Weighted clusters for the transverse-field Ising ferromagnet on a bond-depleted body-centred cubic lattice, J = (−0.2, −0.8, −1), h = 2

Spins 1/2 with Pauli matrices X, Y, Z sit on an infinite body-centred cubic lattice with 3/8 of its bonds removed. Its 3D cell has four sites (A1 to A4), and A2(1,1,0) is A2 shifted by (1,1,0) cells. Each cell's ten bonds form three symmetry classes:
class 1, J₁ = −0.2: A1–A2, A1–A2(1,1,0), A3–A4, A3–A4(1,1,0) (making chains)
class 2, J₂ = −0.8: A1–A3, A1–A3(1,−1,0), A2–A4(0,0,1), A2–A4(1,−1,1) (making chains)
class 3, J₃ = −1: A1–A2(0,1,0), A3–A4(0,1,0) (making dimers)
H = Σ J ZᵢZⱼ − h Σ Xᵢ counts each bond once, with h = 2. Bound the ground-state energy per site, e.

Bounds are rounded outwards (lower ones down, upper ones up). Unless stated otherwise, gaps and percentages come from the printed numbers.

Let z₁, z₂, z₃ be the means of ⟨ZZ⟩ over each class and x that of ⟨X⟩ over the sites. Then e = −0.2 z₁ − 0.8 z₂ − 0.5 z₃ − 2x. A site's X term anticommutes with its half of its bonds, of norm 1.5. Their squares add, so e ≥ −√(2² + 1.5²) ≥ −2.5000.

Any state bounds e from above. These repeat a unit along the given cell vectors, perhaps with commuting or disjoint gates on top, so that interval arithmetic can evaluate them on the infinite lattice.
optimized unit | repeated by | e ≤
four unentangled spins | (1,0,0) (0,1,0) (0,0,1) | −2.1666
four spins with 10 commuting gates exp(−iθSᶻSᶻ), one a bond, in local axes | (1,0,0) (0,1,0) (0,0,1) | −2.1942
one 16-site cluster | (2,0,0) (1,0,−1) (1,−2,0) | −2.1883
one 16-site cluster joined by four 4-site gates | (2,0,0) (1,0,−1) (0,2,0) | −2.1954

For Anderson's cluster bound, spread one cell's total couplings, −0.8 for z₁, −3.2 for z₂, −2 for z₃ and −8 for x, over the matching terms in a cluster, to make an operator W. Averaged over its symmetry copies, ⟨W⟩ = 4e in the ground state, so e ≥ λ/4 for its lowest eigenvalue λ. The weights can be tuned, and other terms added with weights that cancel over equivalent places, since neither changes that average. These are five of 38 clusters tried with tuned weights, each the best trade-off of bound and simplicity in its size range, except III, picked as a weaker contrast:
I, A1 with its five neighbours and one further site: A1, A2(0,1,0), A3, A3(1,−1,0), A4(1,0,0), A2, A2(1,1,0)
II, a class-2 bond with six of its eight neighbours and one further site: A1, A3, A2(0,1,0), A1(−1,1,0), A3(1,−1,0), A4(0,1,0), A2, A2(1,1,0), A4(1,0,0)
III, a hexagon with four of its 18 neighbours: A1, A2, A1(0,−1,0), A2(1,0,0), A1(1,0,0), A2(1,1,0), A3(1,−1,0), A4(1,0,1), A2(0,1,0), A1(1,−1,0)
IV, a class-2 bond with its eight neighbours and one further site: A1, A3, A2(0,1,0), A1(−1,1,0), A3(1,−1,0), A4(0,1,0), A2, A2(1,1,0), A4(1,0,0), A4, A4(1,1,0)
V, a class-2 bond with its eight neighbours and three further sites: A1, A3, A2(0,1,0), A1(−1,1,0), A3(1,−1,0), A4(0,1,0), A2, A2(1,1,0), A4(1,0,0), A4, A4(1,1,0), A2(0,1,−1), A1(1,−1,0)

The table has certified lower bounds on e, with the number of free weights in brackets. The gap is from a row's best bound to the best trial state's energy, relative to that energy's magnitude, 2.1954.
cluster | sites | bonds by class | equal weights | tuned weights | added pair terms | added three-site terms | gap | seconds
I | 7 | 2+2+2 | −2.4316 | −2.2527 (7) | −2.2471 (14) | −2.2471 (21) | 2.4% | 0.4
II | 9 | 2+3+3 | −2.3944 | −2.2371 (11) | −2.2303 (40) | −2.2302 (124) | 1.6% | 14
III | 10 | 4+4+4 | −2.3218 | −2.2577 (5) | −2.2558 (12) | −2.2558 (26) | 2.8% | 1
IV | 11 | 4+3+3 | −2.4697 | −2.2307 (13) | −2.2230 (65) | not run | 1.3% | 19
V | 13 | 4+6+3 | −2.3875 | −2.2241 (18) | not run | not run | 1.3% | 21
On IV, tuned weights close 87% of the gap from −2.4697 and added pair terms 2.8%. The 9 sites of II beat the 10 of III by 0.0256.

Number the sites of IV from 1 to 11. Each row's terms share its weight evenly.
for | terms | equal weight | mean in a ground state of that W | tuned weight
z₁ | 1–7, 1–8 | −0.4 | 0.226 | −0.4
z₁ | 2–10, 2–11 | −0.4 | 0.225 | −0.4
z₂ | 1–2 | −16/15 | 0.832 | −1.6
z₂ | 1–5 | −16/15 | 0.779 | −0.9
z₂ | 2–4 | −16/15 | 0.738 | −0.7
z₃ | 1–3 | −2/3 | 0.593 | −1
z₃ | 2–6 | −2/3 | 0.590 | −0.8
z₃ | 5–9 | −2/3 | 0.548 | −0.2
x | 1 | −8/11 | 0.395 | −3
x | 2 | −8/11 | 0.407 | −2.5
x | 3 | −8/11 | 0.791 | −0.5
x | 4 | −8/11 | 0.649 | −0.4
x | 5 | −8/11 | 0.558 | −0.7
x | 6 | −8/11 | 0.794 | −0.4
x | 7, 8 | −16/11 | 0.973 | −0.2
x | 9 | −8/11 | 0.818 | −0.1
x | 10, 11 | −16/11 | 0.973 | −0.2
Equal weights let x be 0.395 on site 1 but 0.973 on the equivalent site 10. Tuning gives these two terms the weights −3.0 and −0.10, and both means become 0.789 in a mixture of the tuned W's lowest states. With these rounded weights, interval Cholesky factorization proves W ≥ −8.9257, so e ≥ −2.2315. The table's −2.2307 comes from a separate certificate, with the weights tuned to seven decimals.

That optimum still tells apart operators that the lattice makes equivalent. Added terms equalize the sets (a), (b) and (c) in turn, each the best of up to four tried, using four of the 52 further free weights.
set | added terms | mean just before its turn | weight
(a) | Z₁Z₉ | 0.344 | −0.11
(a) | Z₂Z₃ | 0.374 | −0.1
(a) | Z₄Z₆ | 0.434 | 0.21
(b) | Z₂Z₇, Z₂Z₈ | 0.352 | −0.15
(b) | Z₄Z₁₀, Z₄Z₁₁ | 0.420 | 0.15
(c) | Z₂Z₉ | 0.350 | −0.1
(c) | Z₃Z₄ | 0.406 | 0.1
The 17 earlier weights are now −0.28, −0.52, −1.58, −0.71, −0.91, −0.75, −1.09, −0.16, −2.52, −3.41, −0.4, −0.12, −0.53, −0.44, −0.22, −0.21, −0.15. With this rounding, W ≥ −8.9059, so e ≥ −2.2265, a gain of 0.005. With unrounded weights, the three steps bring 51.5%, 31.0% and 17.5% of the gain. The table's −2.2230 comes from a separate certificate, with all 65 free weights tuned to seven decimals.

The best lower bound is the table's entry for IV with added pair terms, whose certificate isn't printed. So −2.2230 ≤ e ≤ −2.1954, which is 0.0288 to 0.0564 below the unentangled state's −2.1666. Quantum Monte Carlo on 1024 sites at temperature 1/10 gives an uncertified −2.1978 ± 0.0006, 91% of the way from the lower bound to the upper.
uncertified mean | optimum of cluster IV | best trial state | difference × coefficient in e
z₁ | 0.3745 | 0.4394 | −0.0130
z₂ | 0.4403 | 0.4974 | −0.0457
z₃ | 0.4576 | 0.5143 | −0.0284
x | 0.7835 | 0.7263 | 0.1144
The last column adds up to 0.0273, which differs from cluster IV's gap of 0.0276 owing to rounding.

Retuning cluster IV, without added terms, at other values of h gives these bounds, beside its uncertified means:
h | e ≥ | z₁ | z₂ | z₃ | x
0.5 | −1.5419 | 0.97 | 0.97 | 0.97 | 0.17
1 | −1.6695 | 0.88 | 0.88 | 0.88 | 0.35
1.5 | −1.8921 | 0.68 | 0.71 | 0.71 | 0.55
2.5 | −2.6588 | 0.18 | 0.27 | 0.30 | 0.90
3 | −3.1224 | 0.11 | 0.19 | 0.22 | 0.95
4 | −4.0852 | 0.06 | 0.13 | 0.15 | 0.97
Used as a trial state at another h, the original ground state has energy e + (−x)(h − 2), which can't be below that row's bound. Since e ≤ −2.1954, h = 2.5 gives x ≤ (−2.6588 + 2.1954)/(−0.5) ≤ 0.927 and h = 1.5 gives x ≥ (−1.8921 + 2.1954)/0.5 ≥ 0.606.